Enclosing the natural occupation numbers of phenalenone

Phenalenone, C₁₃H₈O, has the SMILES O=C1C=Cc2cccc3cccc1c23, whose order numbers its heavy atoms. It is held planar, with these (y, z) in Å: O1 (−0.09, 3.64), C2 (0.35, 2.49), C3 (1.79, 2.21), C4 (2.28, 0.94), C5 (1.41, −0.22), C6 (1.91, −1.51), C7 (1.04, −2.63), C8 (−0.33, −2.45), C9 (−0.89, −1.14), C10 (−2.29, −0.92), C11 (−2.80, 0.37), C12 (−1.93, 1.48), C13 (−0.55, 1.30), C14 (−0.01, −0.02). Hydrogens lie on the outer bisectors, with C–H = 1.09 Å. Ĥ is the Coulomb Hamiltonian of 8 of its 14 valence π electrons (86 electrons in all are frozen) in 8 orbitals: π₄² π₅² π₆² π₇² of Hartree–Fock (RHF) in 6-31G, and the lowest 4 of the 7 virtual π combinations closest to the STO-3G space. Its rounded integrals define a finite-basis problem, not the continuum one. Energies are in mEh, with totals counted from E(RHF) = −571.614 Eh. The Fock levels are π₄ −422 (21% on C8), π₅ −360 (21% on C3), π₆ −337 (21% on C9), π₇ −293, π₈ 87, π₉ 195 (24% on C14), π₁₀ 222 (20% on C10) and π₁₁ 236. Percentages are uncertified weights of orbitals on atoms and, below, of vectors in excitations i → a of the RHF determinant (only the largest are listed).

ψ is the lowest of 1764 ¹A′ states (in Cs), and n₁ ≥ … ≥ n₈ are the eigenvalues of its spin-summed one-electron density matrix. Given sharp floors L under its energy and β under the next level, bound them from the energies E and occupations of trial states φ: configuration interaction truncated by excitation rank. Bounds are rounded outwards. Widths are taken from the printed bounds; other table entries, intermediate steps and diagnostics use unrounded values.

As an exception, sums of occupations come from their rounded bounds. The margin (±) from Weyl's inequality is rounded up.

The second ¹A′ level (69% π₇ → π₈), rounded down, is β = 184. A verified Cholesky factorization of Ĥ − β plus a rank-one term proves that only ψ lies below it (this step needs the whole matrix, and is not timed below). A converged Temple bound gives L ≈ −54.432. By Eckart, the angle between φ and ψ has sin²θ ≤ (E − L)/(β − L). Half of any orbital's occupation is a probability, sin²α, and no measurement separates two states by more than their angle, so α moves by at most θ. By min–max this holds for each n_k.

CISD lies 3.2012 above L, so θ ≤ arcsin √(3.2012/238.432) ≈ 0.1162. Its n₅ = 0.0594 has α = 0.1732, so ψ's lies between 2 sin²(0.1732 − θ) and 2 sin²(0.1732 + θ), in [0.006, 0.163]. Its n₄ = 1.9445 has α = 1.4035, so ψ's lies between 2 sin²(1.4035 − θ) and 2 sin²(1.4035 + θ), in [1.843, 1.995]. Weyl's inequality with the trace distance gives only n₅ = 0.0594 ± 0.232, which does not even prove it positive. The last column divides by the uncertified true n₅ = 0.0719.
φ | dimension | ms to find φ | E − L | θ ≤ | true θ (uncertified) | n₄ of φ | of ψ | n₅ of φ | of ψ | width/n₅
RHF | 1 | <0.1 | 54.4 | 0.499 | 0.30 | 2 | [1.543, 2] | 0 | [0, 0.457] | 6.4
CISD | 153 | 1 | 3.20 | 0.117 | 0.056 | 1.9445 | [1.843, 1.995] | 0.0594 | [0.006, 0.163] | 2.2
CISDT | 569 | 18 | 2.78 | 0.109 | 0.051 | 1.9427 | [1.849, 1.993] | 0.0613 | [0.009, 0.158] | 2.1
CISDTQ | 1195 | 260 | 0.0631 | 0.0163 | 0.0059 | 1.9329 | [1.920, 1.945] | 0.0715 | [0.059, 0.085] | 0.36
CISDTQ5 | 1611 | 370 | 0.0481 | 0.0143 | 0.0051 | 1.9328 | [1.922, 1.943] | 0.0716 | [0.061, 0.083] | 0.31
CISDTQ56 | 1747 | 480 | 0.000268 | 0.00107 | 0.00032 | 1.9325 | [1.9317, 1.9333] | 0.0719 | [0.0711, 0.0728] | 0.024

With CISDTQ56's θ ≤ 0.00107:
occupation | φ's natural orbital | in φ | α | in ψ
n₁ | 99% π₄ | 1.9727 | 1.4537 | [1.97218, 1.97318]
n₂ | 95% π₅ | 1.9646 | 1.4374 | [1.9640, 1.9652]
n₃ | 94% π₆ | 1.9567 | 1.4231 | [1.9560, 1.9574]
n₄ | 99% π₇ | 1.9325 | 1.3860 | [1.9317, 1.9333]
n₅ | 97% π₈ | 0.0719 | 0.1908 | [0.0711, 0.0728]
n₆ | 99% π₉ | 0.0418 | 0.1450 | [0.0411, 0.0424]
n₇ | 98% π₁₀ | 0.0348 | 0.1323 | [0.0342, 0.0354]
n₈ | 95% π₁₁ | 0.0250 | 0.1121 | [0.02454, 0.02549]

The weak occupations, from n₅ on, add up to [0.1709, 0.1761], while 8 less the others gives [0.1709, 0.1762]. Between 0.02 and 1.98, a common rule for choosing active orbitals, lie n₁ to n₈, and provably no others. Lowering L by 0.1 would widen n₅ to [0.057, 0.088], by 1 to [0.031, 0.128] and by 10 to [0, 0.294].